The 2pσ level of NBe¹⁰⁺ at R = 2.5 bohr

An electron in ℝ³ has H = −½Δ − 7/r_A − 4/r_B in atomic units, with A and B fixed 2.5 apart. In ξ = (r_A+r_B)/2.5 and η = (r_B−r_A)/2.5, 2pσ has axial angular momentum m = 0, no node in ξ and one node in η. We enclose the 2pσ eigenvalue E.

Bounds are rounded outwards (lower ones down, upper ones up). Gaps and percentages come from the printed numbers, unless stated otherwise.

At R = 0 the level is the 2p state of charge 11, at −121/8. 1sσ and 2pσ never cross, so at large R they end at −49/2 (n = 1 on A) and −8 (n = 1 on B), 2pσ with parabolic numbers n₁ = 0, n₂ = 0. The multipole series −8 − 7/R estimates −10.800, without proof.

With E = −(8/25)p², 2r_Ar_B(H−E) splits into
X = −∂(ξ²−1)∂ + p²(ξ²−1) − 27.5ξ on ξ > 1 and Y = −∂(1−η²)∂ + p²(1−η²) − 7.5η on |η| < 1.
Let α be X's lowest eigenvalue, and β Y's second. Both grow with p, and they cancel at the p of 2pσ. So any p and λ with α ≥ λ ≥ −β prove E ≥ −(8/25)p², and the reverse inequalities prove the reverse.

For a lower bound take p = 5.85 and λ = −17.3, and put ν = 27.5/2p = 275/117 and x = 11.7(ξ−1). Expand in Laguerre functions, f = e^(−x/2) Σ cₖLₖ(x). X is the diagonal 23.4(k+1/2) − ν(ν−1) − 27.5, plus D†D with D = x d/dx + x/2 − 158/117. D†D is a sum of squares that link neighbouring k. Dropping the squares that reach k ≥ 2 can only lower X + 17.3. It leaves a diagonal tail ≥ 45.1 and this form, exact in the proof and rounded here:
−1.674c₀² + 21.73c₁² + (1.350c₀ + c₁)².
Gaussian elimination, here and below on the exact form, gives the pivots 0.150 (c₀), 10.5 (c₁). Each negative one counts an eigenvalue under λ, and with no negative pivot, α ≥ −17.3.

On series Σ (2l+1)uₗPₗ(η) of Legendre polynomials, Y − 17.3 has the form Σ [(2l+1)(l²+l−24.8)uₗ² + 7.5(l+1)(uₗ−uₗ₊₁)² + 34.2225(l+1)(l+2)(uₗ−uₗ₊₂)²/(2l+3)]. Dropping the squares that reach l ≥ 7 leaves a tail ≥ 31.2 and this symmetric 7×7 band matrix:
l | diagonal | to l+1 | to l+2 | pivot
0 | 5.515 | −7.5 | −22.82 | 5.52
1 | −4.833 | −15 | −41.07 | −15.0
2 | 24.98 | −22.5 | −58.67 | 71.5
3 | 80.02 | −30 | −76.05 | 43.2
4 | 176.3 | −37.5 | −93.33 | 58.9
5 | 215.8 | −45 | – | 23.2
6 | 361.9 | – | – | 115
With one negative pivot, β ≥ 17.3 and E ≥ −(8/25)(5.85)² ≥ −10.96.

For an upper bound keep every square, but set the coefficients with k ≥ 2 or l ≥ 7 to zero, which can only raise α and β. At p = 5.8, λ = −17.33 and ν = 275/116, X + 17.33 gives
−1.819c₀² + 21.38c₁² + (1.371c₀ + c₁)² + (0.3707c₁)²,
which is about −1.7 at (c₀, c₁) = (12, −1), so α < −17.33. Y − 17.33 gives Σ [(2l+1)(l²+l−24.83)uₗ² + 7.5(l+1)(uₗ−uₗ₊₁)² + 33.64(l+1)(l+2)(uₗ−uₗ₊₂)²/(2l+3)]:
l | diagonal | to l+1 | to l+2 | pivot
0 | 5.097 | −7.5 | −22.43 | 5.10
1 | −5.622 | −15 | −40.37 | −16.7
2 | 23.45 | −22.5 | −57.67 | 63.1
3 | 77.81 | −30 | −74.76 | 36.1
4 | 173.4 | −37.5 | −91.75 | 34.5
5 | 322.8 | −45 | – | −8.22
6 | 538.0 | – | – | 3496
With 2 negative pivots, β < 17.33 and E < −10.76.

Keeping N Laguerre and L Legendre terms, and tuning p, gives these bounds on E. The spreads are the distances between the two bounds on α, and on β, at the true p.
N | L | α spread | β spread | lower | upper | gap/(−E) | time
0 | 0 | – | – | −86.5 | none | – | 6 ms
2 | 3 | 0.0005 | 15 | −43.1 | −9.3 | 313% | 7 ms
2 | 5 | 0.0005 | 2 | −13.9 | −10.6 | 31% | 6 ms
2 | 7 | 0.0005 | 0.09 | −10.882 | −10.808 | 0.68% | 7 ms
2 | 9 | 0.0005 | 0.001 | −10.8135 | −10.8122 | 0.012% | 7 ms
3 | 11 | 3×10⁻⁷ | 6×10⁻⁶ | −10.8123099 | −10.8123044 | 5.1×10⁻⁵% | 6 ms
3 | 13 | 3×10⁻⁷ | 2×10⁻⁸ | −10.81230494 | −10.81230465 | 2.7×10⁻⁶% | 7 ms
The first row, with no squares, solves 2p + 13.75/p − 189.0625/p² = 33. With long cuts but one whole group of squares omitted, the bound is −50.9 without p²(1−η²) (371% too low), −26.8 without 7.5(1−η) (148% too low) and −12.1 without D†D (12% too low). The estimate −10.800 was 0.11% too high.

Uncertified, the eigenfunctions of X and Y for 2pσ have ⟨ξ⟩ = 1.097, ⟨ξ²⟩ = 1.213, ⟨η⟩ = −0.895 and ⟨η²⟩ = 0.813. So ⟨1/r_A⟩ = (4/5)(1.097 − 0.895)/(1.213 − 0.813) = 0.404, ⟨1/r_B⟩ = (4/5)(1.097 + 0.895)/(1.213 − 0.813) = 3.98. Their unrounded values give ⟨−½Δ⟩ = 7.96 and, by the virial theorem, dE/dR = 1.1.

Changing B's charge at R = 2.5, cuts that reach a gap of 0.01% before rounding give:
Z_B | p | N | L | E
0 | 4.4 | 2 | 10 | [−6.1256, −6.1249]
1 | 4.5 | 2 | 10 | [−6.6049, −6.6042]
2 | 4.7 | 2 | 11 | [−7.0901, −7.0896]
3 | 4.9 | 3 | 10 | [−7.6128, −7.6123]
4 | 5.8 | 2 | 10 | [−10.813, −10.812]
5 | 6.9 | 2 | 10 | [−15.306, −15.304]
6 | 8.1 | 2 | 11 | [−20.803, −20.802]